Bound states of a network with three attractive vertices and four leads

The wires are AC, BC, BE, BF, CF of length 1; AB, AD of length 2; DE of length 3. Half-infinite leads start at C, D and F (two of them). A continuous ψ has the energy ∫ψ′² + Σαψ(vertex)², with α = −2 at C, D and E; α = 0 at A, B and F. Count the levels λ = −κ² below the continuum, and bound them.

Bounds on λ and κ are rounded outwards (lower ones down, upper ones up), and for the supersolution κ coth κℓ is rounded down and κ/sinh κℓ up. Percentages and factors come from the printed bounds, and are rounded up.

For given vertex values, named after the vertices, the least energy is approached with ψ linear on the wires and nearly constant on the leads:

2A² + 7B²/2 + C² − 7D²/6 − 2E²/3 + 2F² − AB − 2AC − AD − 2BC − 2BE − 2BF − 2CF − 2DE/3
= −(7/6)(D + 3A/7 + 2E/7)² − (4/7)(E − A/4 + 7B/4)² + (9/4)(A − B/3 − 4C/9)² + 5(B − 4C/15 − F/5)² + (1/5)(C − 19F/3)² − (56/9)F².

With three negative squares, there are exactly three negative levels.

Cutting every wire at its midpoint lowers all levels, and forcing ψ = 0 at a vertex's neighbours raises the lowest. Either way, each attractive vertex is left at the centre of a star, whose κ solves one equation.

vertex | cut star | pinned star
C | κ[1 + 3 tanh(κ/2)] = 2, κ ≤ 0.889 | unbound: Σ1/ℓ = 3 ≥ 2
D | κ[1 + tanh(κ) + tanh(3κ/2)] = 2, κ ≤ 0.801 | κ[1 + coth(2κ) + coth(3κ)] = 2, κ ≥ 0.618
E | κ[tanh(κ/2) + tanh(3κ/2)] = 2, κ ≤ 1.304 | κ[coth(κ) + coth(3κ)] = 2, κ ≥ 0.787

So −1.71 ≤ λ₁ ≤ −0.619.

For given vertex values, the least energy plus κ²∫ψ² is a quadratic form. Its matrix Q has the diagonal α + κ×(leads) + Σκ coth κℓ and the off-diagonals −κ/sinh κℓ. At κ = 0.94, (κ coth κℓ, κ/sinh κℓ) is (1.278, 0.867) for ℓ = 1; (0.984, 0.294) for ℓ = 2; (0.946, 0.113) for ℓ = 3. Rounded down and applied to (2, 5, 3, 4, 22, 2), Q gives

A: 3.246×2 − 0.294×(5 + 4) − 0.867×3 = 1.245
B: 4.818×5 − 0.294×2 − 0.867×(3 + 22 + 2) = 0.093
C: 2.774×3 − 0.867×(2 + 5 + 2) = 0.519
D: 0.870×4 − 0.294×2 − 0.113×22 = 0.406
E: 0.224×22 − 0.867×5 − 0.113×4 = 0.141
F: 4.436×2 − 0.867×(5 + 3) = 1.936

Such a positive vector with no negative row (a supersolution) makes Q positive semidefinite, so λ₁ ≥ −0.8836. In general Q has one negative pivot for each level below −κ². Take the pivots from A to F.

At κ = 0.929 they are 3.22, 4.77, 2.32, 0.810, 0.017, 0.336, and at 0.928 the negative one is F's −0.11, so −0.8631 ≤ λ₁ ≤ −0.8611.
At κ = 0.604 they are 2.56, 4.02, 1.32, −0.119, 0.0061, 0.228, and at 0.603 the negative ones are D's −0.12 and E's −0.0054, so −0.3649 ≤ λ₂ ≤ −0.3636.
At κ = 0.272 they are 2.12, 3.52, 0.469, −1.03, −0.836, 0.0025, and at 0.271 the negative ones are D's −1.0, E's −0.84 and F's −0.0091, so −0.07399 ≤ λ₃ ≤ −0.07344.

Against those upper bounds, κ² of the deepest cut stars overstates the binding energies by at most 98%, a factor of 2.2 and a factor of 8.8, and the supersolution, with κ set just above the numerical ground state's, overstates the first by at most 2.7%.

With R the inverse of the zero-energy form's matrix, changing one α by −1/Rᵥᵥ makes that form singular, and a level passes through zero.

vertex | α | Rᵥᵥ | the count becomes
A | 0 | −1/56 | 2 for α ≥ 56
B | 0 | −1/56 | 2 for α ≥ 56
C | −2 | −81/56 | 2 for α ≥ −106/81 ≈ −1.31
D | −2 | −7/8 | 2 for α ≥ −6/7 ≈ −0.857
E | −2 | −11/7 | 2 for α ≥ −15/11 ≈ −1.36
F | 0 | −9/56 | 2 for α ≥ 56/9 ≈ 6.22